From D towards DQG, one inequality at a time: CF₂⁻ with C–F1 at 2.1 Å, (5e, 5o)

The model geometry is C2v, with these bond lengths in Å: each C–F 1.43. Angle: F1–C–F2 100°. From there C–F1 is set to 2.1 Å, the pieces moving rigidly. H is the Coulomb Hamiltonian of 5 electrons in the 5 natural orbitals of a ²A″ CASSCF/def2-SVP solution, with 10 inner orbitals (8 a′, 2 a″) kept full. This finite model is defined by its integrals in double precision, and its lower bounds say nothing about the continuum.

Orbitals (Cs labels; main atomic weights):
1 (a′): σ(C–F2); F2 2p 69%, C 2p 25%
2 (a′): σ(C–F1); F1 2p 80%, C 2p 17%
3 (a″): C 2pπ
4 (a′): σ*(C–F1); C 2p 61%, F1 2p 13%, non-valence 18%
5 (a′): σ*(C–F2); C 2p 54%, F2 2p 18%, non-valence 14%

The determinant Φ with occupations |22100⟩ and unpaired spins up lies at −236.3755 hartree. E is H's lowest doublet eigenvalue, in millihartree (mEh) from there, and −E will be called the correlation energy. Starting from the D lower bound, how much does each short violated inequality of type Q or G buy?

Energy bounds are rounded outwards (lower ones down, upper ones up). The gaps and percentages that follow come from the printed numbers.

⟨H⟩ is linear in the one- and two-electron density matrices (the moments), so its minimum under conditions that every state obeys is a lower bound, here certified in interval arithmetic. The minimizing moments are called the optimum. With annihilators a, occupations n = a†a and their total N, ⟨B†B⟩ ≥ 0 for any linear combination B of monomials aa (D), a†a† (Q) or a†a (G). With S_z = S = 1/2, the sum rules are ⟨X(N↑ − 3)⟩ = ⟨X(N↓ − 2)⟩ = ⟨XS₊⟩ = 0 for X = 1 or a†a.

Full CI (35 ²A″ functions) gives a state Ψ with the leading weights |22100⟩ 0.964, |20120⟩ 0.022, |02102⟩ 0.010, |02111⟩ 0.0012, |21110⟩ 0.00070, |20111⟩ 0.00061 and occupations 1.975, 1.953, 1.000, 0.047, 0.024. Ψ proves E ≤ −54.988 and is numerically exact, so a lower bound's gap to that is its own slack. D gives E ≥ −2176.0, a gap of 3857% of the correlation energy, and DQG gives E ≥ −55.242 (0.46%, in 0.2 s). Each step below finds a few monomials that expose a violation in the last optimum, imposes the condition on all their combinations (a small block of its matrix), and minimizes again. Progress is given as a share of the way from D to DQG. Moments are uncertified, and those of the D optimum include the occupations 2.450, 2.250, 0.000, 0.249, 0.051.

Step 1. The optimum violates G on orbitals 1 [σ(C–F2)] and 2 [σ(C–F1)]. For B = a†₁↑a₂↓, B†B = (1−n₁↑)n₂↓ = n₂↓ − n₁↑n₂↓ has the mean 0.012 in Ψ, but −1.734 in that optimum. Then E ≥ −1443.9, up by 732.1, and 35% of the way.

Step 2. The optimum violates G on orbitals 1 [σ(C–F2)] and 2 [σ(C–F1)]. For B = a†₂↑a₁↓, B†B = n₁↓(1−n₂↑) = n₁↓ − n₁↓n₂↑ has the mean 0.023 in Ψ, but −1.555 in that optimum. Then E ≥ −1009.1, up by 434.8, and 55% of the way.

Step 3. The optimum violates G on orbitals 1 [σ(C–F2)] and 4 [σ*(C–F1)]. For B = a†₁↑a₄↓, B†B = (1−n₁↑)n₄↓ = n₄↓ − n₁↑n₄↓ has the mean 0.001 in Ψ, but −0.988 in that optimum. Then E ≥ −865.2, up by 143.9, and 62% of the way.

Step 4. The optimum violates G on orbitals 1 [σ(C–F2)], 2 [σ(C–F1)] and 5 [σ*(C–F2)]. Take B₁ = a†₁↑a₂↓ and B₂ = a†₅↑a₂↓.
rounded mean of | Ψ | after step 3
B₁†B₁ = (1−n₁↑)n₂↓ = n₂↓ − n₁↑n₂↓ | 0.012 | 0.000
B₂†B₂ = n₂↓(1−n₅↑) = n₂↓ − n₂↓n₅↑ | 0.965 | −0.208
B₁†B₂ = −n₂↓a†₅↑a₁↑ | −0.009 | 0.770
The last column's −0.208 for B₂ is already impossible, and the cross term makes it worse. For B = B₁ − B₂, ⟨B†B⟩ = 0.000 − 0.208 − 2×0.770 = −1.748, against 0.995 in Ψ. Then E ≥ −814.0, up by 51.2, and 64% of the way.

Step 5. The optimum violates G on orbitals 1 [σ(C–F2)], 2 [σ(C–F1)] and 4 [σ*(C–F1)]. Take B₁ = a†₂↑a₁↓ and B₂ = a†₄↑a₁↓.
rounded mean of | Ψ | after step 4
B₁†B₁ = n₁↓(1−n₂↑) = n₁↓ − n₁↓n₂↑ | 0.023 | 0.000
B₂†B₂ = n₁↓(1−n₄↑) = n₁↓ − n₁↓n₄↑ | 0.965 | −0.359
B₁†B₂ = −n₁↓a†₄↑a₂↑ | 0.012 | −1.111
The last column's −0.359 for B₂ is already impossible, and the cross term makes it worse. For B = B₁ + B₂, ⟨B†B⟩ = 0.000 − 0.359 − 2×1.111 = −2.581, against 1.012 in Ψ. Then E ≥ −596.7, up by 217.3, and 74% of the way.

Step 6. The optimum violates G on orbitals 1 [σ(C–F2)] and 2 [σ(C–F1)]. For B = a†₁↑a₂↑, B†B = (1−n₁↑)n₂↑ = n₂↑ − n₁↑n₂↑ has the mean 0.012 in Ψ, but −0.622 in that optimum. Then E ≥ −573.7, up by 23.0, and 76% of the way.

Step 7. The optimum violates G on orbitals 2 [σ(C–F1)] and 3 [C 2pπ]. For B = a†₃↑a₂↓, B†B = n₂↓(1−n₃↑) = n₂↓ − n₂↓n₃↑ has the rounded mean 0.000 in Ψ, but −0.607 in that optimum. Then E ≥ −547.1, up by 26.6, and 77% of the way.

Step 8. The optimum violates G on orbitals 1 [σ(C–F2)], 2 [σ(C–F1)] and 3 [C 2pπ]. Take B₁ = a†₂↑a₃↑ and B₂ = a†₁↑a₃↑.
rounded mean of | Ψ | after step 7
B₁†B₁ = (1−n₂↑)n₃↑ = n₃↑ − n₂↑n₃↑ | 0.023 | 0.135
B₂†B₂ = (1−n₁↑)n₃↑ = n₃↑ − n₁↑n₃↑ | 0.012 | −0.078
B₁†B₂ = −n₃↑a†₁↑a₂↑ | 0.000 | 0.590
The last column's −0.078 for B₂ is already impossible, and the cross term makes it worse. For B = B₁ − B₂, ⟨B†B⟩ = 0.135 − 0.078 − 2×0.590 = −1.123, against 0.035 in Ψ. Then E ≥ −533.6, up by 13.5, and 77% of the way.

Step 9. The optimum violates Q on orbital 2 [σ(C–F1)]. For B = a†₂↑a†₂↓, B†B = (1−n₂↑)(1−n₂↓) = 1 − n₂↑ − n₂↓ + n₂↑n₂↓ has the mean 0.023 in Ψ, but −0.391 in that optimum. Then E ≥ −513.9, up by 19.7, and 78% of the way.

Step 10. The optimum violates Q on orbitals 1 [σ(C–F2)] and 2 [σ(C–F1)]. Take B₁ = a†₁↑a†₂↓ and B₂ = a†₁↑a†₁↓.
rounded mean of | Ψ | after step 9
B₁†B₁ = (1−n₁↑)(1−n₂↓) = 1 − n₁↑ − n₂↓ + n₁↑n₂↓ | 0.000 | 0.003
B₂†B₂ = (1−n₁↑)(1−n₁↓) = 1 − n₁↑ − n₁↓ + n₁↑n₁↓ | 0.012 | −0.010
B₁†B₂ = −(1 − n₁↑)a†₁↓a₂↓ | 0.000 | −0.445
The last column's −0.010 for B₂ is already impossible, and the cross term makes it worse. For B = B₁ + B₂, ⟨B†B⟩ = 0.003 − 0.010 − 2×0.445 = −0.897, against 0.012 in Ψ. Then E ≥ −507.3, up by 6.6, and 79% of the way.

Some later steps, taken in the same way:
step | type | the block's lowest eigenvalue | E ≥ | of the way | gap over −E
15 | Q | −0.33 | −345.5 | 86% | 528%
20 | Q | −0.26 | −210.4 | 93% | 283%
30 | Q | −0.12 | −167.3 | 95% | 204%
40 | G | −0.097 | −138.4 | 96% | 152%

At step 10, withdrawing the block of step 1, 2, 3, 4, 5, 6, 7, 8, 9 or 10 would cost under 0.1, under 0.1, 30.2, 41.3, 172.8, 15.7, 2.2, 13.7, 25.7 or 6.6 mEh. After step 40, the whole matrices still have an eigenvalue of −0.22 in Q and −0.33 in G.